Ground state of 8 particles with the inverse-cube repulsion 1/r³ on an open cylinder

8 identical classical particles lie on the cylinder ρ = 1, 0 ≤ z ≤ 1 (ρ is the distance from the z axis). Each of the 28 pairs adds v = 1/r³, with r the straight-line distance. Enclose the lowest energy E₀ over all configurations.

Bounds, including the cost of any other n, are rounded outwards (lower ones down, upper ones up). Gaps come from the printed bounds.

The tangent in r² at r = 1.69 gives v ≥ 0.51794 − 0.10881r² (rounded outwards). All points lie in a ball of squared radius 1.25, so Σ_pairs r² ≤ 80, and E₀ ≥ 5.79. A regular 8-gon at ρ = 1 has the distances 0.765, 1.414, 1.848, 2. Unrounded, they give v = 2.23, 0.354, 0.159, 0.125, so E₀ ≤ 22.5.

The best of 600 numerical descents (point group D4d), with its particles grouped by place on the meridian, and with distances and energies from the unrounded positions:
particles | ρ | z | azimuths φ (°) | nearest r | Σv within
4 | 1 | 0 | 0 90 180 270 | 1.259 | 1.664214
4 | 1 | 1 | 45 135 225 315 | 1.259 | 1.664214
Pairs between rows add 4.868712. The total, verified and rounded up, gives E₀ ≤ 8.19714.

Let K(x, x′) = Σ_m K_m(s, s′) cos m(φ − φ′), s being the place on the meridian. If each K_m is a positive semidefinite form in a few functions of s, then Σ_ij K, with i = j included, is a sum of squares. Subtracting it and sharing the one-body terms among the pairs gives E₀ ≥ 28 min [v − 2K(x, x′) + W(x) + W(x′)] with W = −K(x, x)/7. With functions adapted to the trial configuration above, a semidefinite program picks K at sampled positions, and the minimum is then bounded rigorously on small cells that cover all positions. Its dual, the relaxed optimum, is a pair distribution that no configuration need have. The table gives its (uncertified) particle count and mean z in zones cut midway between the rows above. Gaps are relative to 8a|v′(a)| = 12.0, with a = 1.26 the median nearest distance.
functions for m = 0, 1, … | relaxed optimum | lower bound | gap | seconds
3 1 1 | 4 at ≈0, 4 at 1 | 6.59 | 13% | 5.1
3 2 1 1 | 4 at ≈0, 4 at 1 | 7.788 | 3.4% | 6.5
4 3 2 2 2 1 | 4 at ≈0, 4 at 1 | 8.19646 | 0.0057% | 6.2

A harmonic costs nothing on a thin ring where its own sum vanishes. On the trial's first row of 4, the unrounded angles give Σ_ij cos m(φ − φ′) = 0, 0, 0, 16, 0 for m = 1 to 5. Most of the best kernel's gap of 0.00068 is lost in passing from sampled positions to whole cells.

The number n of particles with z < 0.5 is 4 in the trial and 4 in the best kernel's relaxed optimum. Once n is fixed, pairs with two, one or no particles there can have separate minima. For n = 4 a new kernel gives 6 × 0.31552813 + 16 × 0.28023525 + 6 × 0.30332092 ≥ 8.19685. One more kernel is made for n = 0 to 3 together and one for n = 5 to 8 together (19 s in all), and each n takes the best bound from any kernel, the earlier ones included:
n | E, at least
0 to 1 | 10.38648
2 | 9.87127
3 | 8.99861
4 | 8.19685
5 | 8.98890
6 | 9.86329
7 to 8 | 10.36904
Every ground state thus has n = 4, and any other n costs at least 0.79 more. In all, 8.19685 ≤ E₀ ≤ 8.19714, a gap of 0.0024% against the tangent's 20%.